Width of the third band of the optical superlattice −cos 2x + 1.5 cos 4x + 1.5 cos 6x

An atom on the infinite line has H = −d²/dx² + V with V = −cos 2x + 1.5 cos 4x + 1.5 cos 6x, of period π, in recoil units. Bound the width of band 3, counting the lowest as 1.

Bounds are rounded outwards (lower ones down, upper ones up). Percentages, and bounds on the width for this V, come from the printed numbers.

V is even, so by Floquet theory gap n lies between the levels aₙ and bₙ that grow out of cos nx and sin nx. Band 3 runs from max(a₂, b₂) to min(a₃, b₃), and bounding all four as below shows that these are a₂ and b₃. Subdividing the period proves V ≥ v = −2.84, against −4 from the amplitudes alone.

a₂ is the second level among 1, cos 2x, cos 4x, …, where
V × 1 = −cos 2x + 1.5 cos 4x + 1.5 cos 6x
V cos 2x = −0.5 + 0.75 cos 2x + 0.25 cos 4x + 0.75 cos 6x + 0.75 cos 8x
V cos 4x = 0.75 + 0.25 cos 2x − 0.5 cos 6x + 0.75 cos 8x + 0.75 cos 10x
Twice the mean of f(H − E)g, for f and g up to cos 4x, is the matrix

  [−2E, −1, 1.5]
  [−1, 4.75 − E, 0.25]
  [1.5, 0.25, 16 − E]

At E = 4.853 its pivots in Gaussian elimination (exact in sign) are −9.71, 2.91×10⁻⁵ and −302. As two are negative, min–max gives a₂ < 4.853. On the omitted waves H − E ≥ q² + v − E, where q ≥ 6 is the wave number. So the Schur complement is at least the matrix minus Σ uuᵀ/(q² + v − E), with u each wave's column of couplings. For the lower bound take E = 4.83:

omitted | u | denominator
cos 6x | (1.5, 0.75, −0.5) | 36 − 2.84 − 4.83 = 28.33
cos 8x | (0, 0.75, 0.75) | 64 − 2.84 − 4.83 = 56.33
cos 10x | (0, 0, 0.75) | 100 − 2.84 − 4.83 = 92.33

The entries that change are
(1, 1): −9.66 − 2.25/28.33 ≈ −9.739421
(1, 2): −1 − 1.125/28.33 ≈ −1.039711
(1, 3): 1.5 + 0.75/28.33 ≈ 1.526474
(2, 2): −0.08 − 0.5625/28.33 − 0.5625/56.33 ≈ −0.109841
(2, 3): 0.25 + 0.375/28.33 − 0.5625/56.33 ≈ 0.253251
(3, 3): 11.17 − 0.25/28.33 − 0.5625/56.33 − 0.5625/92.33 ≈ 11.145097

The pivots become −9.74, 0.00115 and 4.30. As only one is negative, a₂ ≥ 4.83.

b₃ is the second level among sin x, sin 3x, sin 5x, …, where
V sin x = 0.5 sin x − 1.25 sin 3x + 0.75 sin 7x
V sin 3x = −1.25 sin x − 0.75 sin 3x − 0.5 sin 5x + 0.75 sin 7x + 0.75 sin 9x
V sin 5x = −0.5 sin 3x − 0.5 sin 7x + 0.75 sin 9x + 0.75 sin 11x
Up to sin 5x the matrix is

  [1.5 − E, −1.25, 0]
  [−1.25, 8.25 − E, −0.5]
  [0, −0.5, 25 − E]

At E = 8.46 its pivots are −6.96, 0.0145 and −0.705. As two are negative, b₃ < 8.46. For the lower bound take E = 8.441:

omitted | u | denominator
sin 7x | (0.75, 0.75, −0.5) | 49 − 2.84 − 8.441 = 37.719
sin 9x | (0, 0.75, 0.75) | 81 − 2.84 − 8.441 = 69.719
sin 11x | (0, 0, 0.75) | 121 − 2.84 − 8.441 = 109.719

The entries that change are
(1, 1): −6.941 − 0.5625/37.719 ≈ −6.95591
(1, 2): −1.25 − 0.5625/37.719 ≈ −1.26491
(1, 3): 0 + 0.375/37.719 ≈ 0.00994
(2, 2): −0.191 − 0.5625/37.719 − 0.5625/69.719 ≈ −0.21398
(2, 3): −0.5 + 0.375/37.719 − 0.5625/69.719 ≈ −0.49813
(3, 3): 16.559 − 0.25/37.719 − 0.5625/69.719 − 0.5625/109.719 ≈ 16.53918

The pivots become −6.96, 0.0160 and 0.957. As only one is negative, b₃ ≥ 8.441.

So 3.588 ≤ b₃ − a₂ ≤ 3.63. With other numbers of waves in each sector:

waves | a₂ | b₃ | uncertainty/width | time
2 | [4.830, 4.854] | [8.438, 8.475] | 1.7% | 3 ms
3 | [4.830, 4.853] | [8.441, 8.460] | 1.2% | 3 ms
4 | [4.8312, 4.8412] | [8.4423, 8.4509] | 0.52% | 2 ms
5 | [4.8317445, 4.8317513] | [8.4427106, 8.4427158] | 0.00033% | 3 ms

The width therefore lies in [3.6109593, 3.6109713], about 72% of the free value 9 − 4. Against b₃ ≈ 8.442711 (from a more precise calculation), the upper bound from three waves, 8.459403, is 0.016692 too high and the lower one, 8.441897, is 0.000814 too low. Using the smallest denominator throughout would leave it 0.007848 too low. Aronszajn's projection of V − v on the same waves leaves it 0.000397 too low.

A band's Wannier function is centred on x = 0 if its two edges have the same parity, and on π/2 otherwise (Kohn, Zak). Certified with up to 24 waves, and rounded outwards:

band | bottom | top | centre
1 | a₀ ≥ −0.216 | a₁ ≤ 0.389 | 0
2 | b₁ ≥ 1.259 | b₂ ≤ 3.103 | 0
3 | a₂ ≥ 4.831 | b₃ ≤ 8.443 | π/2
4 | a₃ ≥ 9.719 | a₄ ≤ 16.047 | 0
5 | b₄ ≥ 16.088 | b₅ ≤ 24.989 | 0

Changing one amplitude:

amplitude of cos 6x | width of band 3
−1.5 | [3.56, 3.57]
0 | [4.17, 4.18]
0.75 | [3.97, 3.98]
1.5 | [3.61, 3.62]
3 | [2.95, 2.96]
4.5 | [2.40, 2.41]